A spin-4 Bose gas with collision energies 0, 7, 1, 1, 4: bounds for all particle numbers

N bosons of spin f = 4 share one spatial mode, so each has 9 states. With n_F the number of pairs of total spin F = 0, 2, 4, 6, 8,
H = 7 n₂ + n₄ + n₆ + 4 n₈.
Bound the ground-state energy E_N for every N, and the energy per pair e = lim 2E_N/N².

Bounds are rounded outwards (lower ones down, upper ones up).

The energy per pair is linear in the fractions x_F of pairs with each F, and any condensate bounds it from above. In one Zeeman state the x_F are squared Clebsch–Gordan coefficients, and the energies are about 4 for |4⟩, 2.6 for |3⟩, 2.292 for |2⟩, 3.474 for |1⟩ and 2.897 for |0⟩. The lowest has x = (0, 0, 45/143, 14/55, 28/65). Among all superpositions of two Zeeman states, the following have the two lowest interior minima. The state √p |3⟩ + √(1 − p) |−3⟩ has at most (13/5) p² + (13/5) (1 − p)² + 2.0395 p(1 − p), which is at most 1.810 at p = 1/2. The state √p |2⟩ + √(1 − p) |−2⟩ has at most (149/65) p² + (149/65) (1 − p)² + 2.8407 p(1 − p), which is at most 1.857 at p = 1/2. Varying all 9 amplitudes gives e ≤ 1.659, with x ≈ (0.11111, 0, 0.22844, 0.40404, 0.25641).

For k = 1, …, 8, the rank-k multipole's square, N + 2 Σ R_k(F) n_F with the 6j symbol R_k(F) = 9{4 4 F; 4 4 k}, isn't negative. So G_k = Σ R_k(F) x_F ≥ −1/(N − 1), which tends to 0. Minimizing over the x_F under such conditions bounds e from below. Start from e ≥ 0 at x₀ = 1, and each time impose the violated one that gains most.
1. G₁ = (−20 x₀ − 17 x₂ − 10 x₄ + x₆ + 16 x₈)/20 is −1 there. Imposing G₁ ≥ 0 gives e ≥ 0.952, at x₀ = 1/21 and x₆ = 20/21. In its place, G₇ (which was −1.0) would give 0.718, G₅ (which was −1.0) would give 0.703 and G₃ (which was −1.0) would give 0.678.
2. G₂ = (1540 x₀ + 883 x₂ − 230 x₄ − 791 x₆ + 784 x₈)/1540 is −34/77 there. Imposing G₂ ≥ 0 gives e ≥ 1.432, at x₀ = 16/81, x₆ = 16/27 and x₈ = 17/81. In its place, G₃ (which was −0.19) would give 1.230.
3. G₃ = (−770 x₀ − 167 x₂ + 365 x₄ − 119 x₆ + 196 x₈)/770 is −0.236 there. Imposing G₃ ≥ 0 gives e ≥ 1.658, at x₀ = 1/9, x₄ = 98/429, x₆ = 40/99 and x₈ = 10/39. In its place, G₇ (which was −0.17) would give 1.658.
All 8 now hold. As Σ x_F = 1,
7 x₂ + x₄ + x₆ + 4 x₈ = 194/117 + (731/390) G₁ + (275/234) G₂ + (187/195) G₃ + (841/130) x₂,
so for every N, (194/117) N(N − 1) − (469/117) N ≤ 2E_N ≤ 1.659 N(N − 1).

Before rounding, the two sides agree within 10⁻⁵, so no condensate beats the best one found by more than that, while the mean over all pair states is 25/9. Unrounded, the best condensate has G₁ ≈ 0, G₂ ≈ 0, G₃ ≈ 0, G₄ ≈ 0.23, G₅ ≈ 0, G₆ ≈ 0.28, G₇ ≈ 0, G₈ ≈ 0.14.

At finite N, the bounds on E_N are:
N | ≥ (same certificate) | ≥ (linear program at this N) | ≤ (diagonalization) | ≤ (condensate)
6 | 12.8 | 12.8 | 18.3 | 24.9
8 | 30.3 | 30.3 | 37.7 | 46.5
9 | 41.6 | 41.6 | 50.1 | 59.8
12 | 85.3 | 85.3 | 96.3 | 109.5
16 | 166.9 | 166.9 | 181.3 | 199.1